Moment hierarchy for the spin-1/2 Heisenberg model on the floret pentagonal lattice, J = (1, 1, 1)

Spins 1/2 sit on the infinite floret pentagonal lattice (the dual of the tiling 3⁴.6). Its 2D cell has nine sites (A, B1 to B6, C1, C2), and B2(0,−1) is B2 shifted by (0,−1) cells. Each cell's 15 bonds form three symmetry classes:
class 1, J₁ = 1: A–B1, A–B2(0,−1), A–B3, A–B4, A–B5(1,0), A–B6 (making six-arm stars)
class 2, J₂ = 1: B1–B2, B3–B4(−1,−1), B5–B6 (making dimers)
class 3, J₃ = 1: B1–C1, B2–C2, B3–C1(0,−1), B4–C2, B5–C1, B6–C2(−1,−1) (making three-arm stars)
H = Σ J Sᵢ·Sⱼ counts each bond once, with ħ = 1. Bound the ground-state energy per site, e.

Bounds and proved ranges are rounded outwards (lower ends down, upper ends up), and a tiny safety margin can shift even round values. Gaps and percentages come from the printed numbers.

Let c₁, c₂, c₃ be the means of ⟨S·S⟩ over each class. Then e = (2/3)c₁ + (1/3)c₂ + (2/3)c₃. Squares give a first bound. Their four-spin terms cancel by S×S = iS, and an unbonded pair is given its extreme S·S.
Let S be A's spin, and L₁ the sum over B1, B2(0,−1), B3, B4, B5(1,0), B6. For U = −4S − 0.5 L₁ + iS×L₁ and V = 2 + S·L₁,
  0 ≤ U†·U + V² = 16 + 14S·L₁ + L₁².
On average S·L₁ = 6c₁ and L₁² ≤ 12, so 84c₁ ≥ −28.
Let S be B1's spin, and L₁ the spin of A, L₂ the spin of B2 and L₃ the spin of C1. For U = −2.2 S − 0.3 L₁ − 0.5 L₂ − 0.4 L₃ + iS×(0.7 L₁ + L₂ + 0.9 L₃) and V = 1.1 + S·(0.7 L₁ + L₂ + 0.9 L₃),
  0 ≤ U†·U + V² = 4.84 + 5.03 S·L₁ + 6.8 S·L₂ + 6.17 S·L₃ + 0.4575 L₁² + 1.35 L₁·L₂ + 1.185 L₁·L₃ + L₂² + 1.75 L₂·L₃ + 0.7675 L₃².
On average S·L₁ = c₁, S·L₂ = c₂, S·L₃ = c₃, L₁² = 0.75, L₁·L₂ ≤ 0.25, L₁·L₃ ≤ 0.25, L₂² = 0.75, L₂·L₃ ≤ 0.25 and L₃² = 0.75, so 5.03 c₁ + 6.8 c₂ + 6.17 c₃ ≥ −7.58.
Let S be C1's spin, and L₃ the sum over B1, B3(0,1), B5. For U = −2.5 S − 0.5 L₃ + iS×L₃ and V = 1.3 + S·L₃,
  0 ≤ U†·U + V² = 6.3775 + 8.1 S·L₃ + L₃².
On average S·L₃ = 3c₃ and L₃² ≤ 3.75, so 24.3 c₃ ≥ −10.1275.
Multiplying by 0.005001, 0.04902 and 0.01499 and adding gives e ≥ −0.66342 + R, with the remainder R = 0.00002 c₁ − 0.000003 c₂ − 0.00005 c₃ (rounded away from zero). Since c₁ ≥ −3/4, c₂ ≤ 1/4 and c₃ ≤ 1/4, R ≥ −0.00003. So e ≥ −0.6635.

Any state bounds e from above. These repeat a unit along the given cell vectors, perhaps with commuting or disjoint gates on top, so that interval arithmetic can evaluate them on the infinite lattice.
optimized unit | repeated by | e ≤
27 unentangled spins | (1,2) (1,−1) | −0.3100
18 spins with 30 commuting gates exp(−iθSᶻSᶻ), one a bond, in local axes | (1,2) (1,0) | −0.4496
one 14-site and one 13-site cluster | (1,3) (1,0) | −0.4490
one 15-site and one 12-site cluster joined by two 4-site, four 3-site and one 2-site gate | (1,2) (1,−1) | −0.4784

The matrix ⟨P†Q⟩ over any list of operators is positive semidefinite in every state. A ground state averaged over symmetries keeps its energy, so entries can be equated under translations and 6 point operations, and many vanish or coincide by spin symmetries and time reversal. Optimizing over the remaining entries, or moments, is a semidefinite program, whose dual certificate is verified in interval arithmetic. Lists are centred on A, B1 and C1, with 1 included, and reach is the sum of an operator's sites' distances from the centre, in bonds. For example, with A, B1, B3 as sites 0 to 2, the matrix's real part, summed over components, includes
P \ Q | S₀ | S₁ | S₂ | iS₀×S₁ | iS₀×S₂
S₀ | 3/4 | c₁ | c₁ | −c₁ | −c₁
S₁ | c₁ | 3/4 | ⟨S₁·S₂⟩ | c₁ | 0
S₂ | c₁ | ⟨S₁·S₂⟩ | 3/4 | 0 | c₁
iS₀×S₁ | −c₁ | c₁ | 0 | 3/8 − (1/2)c₁ | (1/2)⟨S₁·S₂⟩
iS₀×S₂ | −c₁ | 0 | c₁ | (1/2)⟨S₁·S₂⟩ | 3/8 − (1/2)c₁

rung | operators added (how many at each centre) | moments | e ≥ | relative gap to −0.4784 | uncertified c₁, c₂, c₃ | seconds
1 | Sᵢ to reach 1 (7+4+4) | 10 | −1.2501 | 161% | −0.75, −0.75, −0.75 | <0.1
2 | Sᵢ to reach 3 (31+28+25) | 88 | −0.9372 | 96% | −0.51, −0.62, −0.58 | <0.1
3 | Sᵢ·Sⱼ on bonds to reach 4 (24+15+12) | 148 | −0.7006 | 46% | −0.35, −0.53, −0.44 | <0.1
4 | Sᵢ×Sⱼ on bonds to reach 6 (42+36+30) | 484 | −0.5759 | 20% | −0.26, −0.46, −0.37 | 0.3
5 | rank-2 SᵢSⱼ on bonds to reach 4 (24+15+12) | 484 | −0.5759 | 20% | −0.26, −0.46, −0.37 | 0.2
6 | products of spins two steps apart to reach 2 (81+36+27) | 1266 | −0.5650 | 18% | −0.26, −0.44, −0.37 | 1
7 | three-spin products to reach 2 (60+12+12) | 1386 | −0.5517 | 15% | −0.26, −0.43, −0.36 | 2
8 | Sᵢ×Sⱼ on bonds to reach 8 (72+63+63); products of spins two steps apart to reach 4 (171+135+99); three-spin products to reach 3 (108+48+36) | 4340 | −0.5378 | 12% | −0.25, −0.42, −0.35 | 27
Rank 2 is the symmetric traceless part of the tensor product, and pairs two steps apart get all three products. Three-spin products live on connected triples, as Sᵢ(Sⱼ·Sₖ) and Sᵢ·(Sⱼ×Sₖ). The levels of a three-arm star require 3c₃ ≥ −1.25, but rungs 1, 2 and 3 have −2.25, −1.74 and −1.32. Rung 4 has −1.11.

Starting from rung 7's −0.5517, each group of operators is either dropped or extended by one shell, and the extensions' gains were used to choose rung 8:
operators | e ≥ if dropped | next reach (how many) | moments | e ≥ if extended
Sᵢ | −0.5708 | 4 (55+46+46) | 1861 | −0.5515
Sᵢ·Sⱼ on bonds | −0.5534 | 5 (36+30+27) | 1593 | −0.5516
Sᵢ×Sⱼ on bonds | −0.5758 | 7 (72+57+54) | 2032 | −0.5495
rank-2 SᵢSⱼ on bonds | −0.5517 | 5 (36+30+27) | 1593 | −0.5517
products of spins two steps apart | −0.5553 | 3 (117+54+45) | 1687 | −0.5476
three-spin products | −0.5650 | 3 (108+48+36) | 1620 | −0.5452
Dropping Sᵢ×Sⱼ on bonds costs most, 0.0241 or 33% of that rung's gap. Of the extensions that were run, that of three-spin products gains most, 0.0065 or 8.9% of that rung's gap. Adding Sᵢ·Sⱼ on bonds gained 0.2366 at first, but only 0.0017 of that is lost by dropping them now.

Rung 8 raises the −0.6635 worked out above to −0.5378, with a separate certificate that isn't printed. So −0.5378 ≤ e ≤ −0.4784, which is 0.1684 to 0.2278 below the unentangled state's −0.3100. Diagonalizing 18 sites with periods (1,2) (1,0) gives an uncertified −0.5122. Minimizing and maximizing a mean under rung 7 and e ≤ −0.4784 bounds it too.
symmetry-averaged mean | rung 8, uncertified | best trial state | proved range
c₁ | −0.248 | −0.200 | −0.319 to −0.078
c₂ | −0.419 | −0.416 | −0.636 to −0.039
c₃ | −0.348 | −0.309 | −0.415 to −0.155
S·S on A–B2 (2 steps) | 0.078 | not run | −0.186 to 0.210
S·S on A–C1 (2 steps) | 0.048 | not run | −0.164 to 0.203
S·S on A–B1(1,0) (3 steps) | −0.017 | not run | ≥ −0.375
S·S on A–A(1,0) (3 steps) | −0.054 | not run | not run
S·S on A–B2(1,0) (4 steps) | 0.048 | not run | not run

At other values of J₃, rung 7 and a state with commuting gates, its repeating unit and angles chosen afresh for each row, give these bounds, beside the rung's uncertified means:
J₃ | e ≥ | e ≤ | relative gap | c₁ | c₂ | c₃ | S·S on A–B2
0.25 | −0.4006 | −0.3495 | 15% | −0.27 | −0.57 | −0.17 | 0.15
0.5 | −0.4400 | −0.3705 | 19% | −0.27 | −0.50 | −0.29 | 0.13
0.75 | −0.4934 | −0.4053 | 22% | −0.26 | −0.45 | −0.34 | 0.10
1.25 | −0.6123 | −0.5018 | 22% | −0.25 | −0.41 | −0.37 | 0.08
1.5 | −0.6743 | −0.5554 | 21% | −0.25 | −0.40 | −0.38 | 0.07
2 | −0.8011 | −0.6845 | 17% | −0.24 | −0.39 | −0.39 | 0.05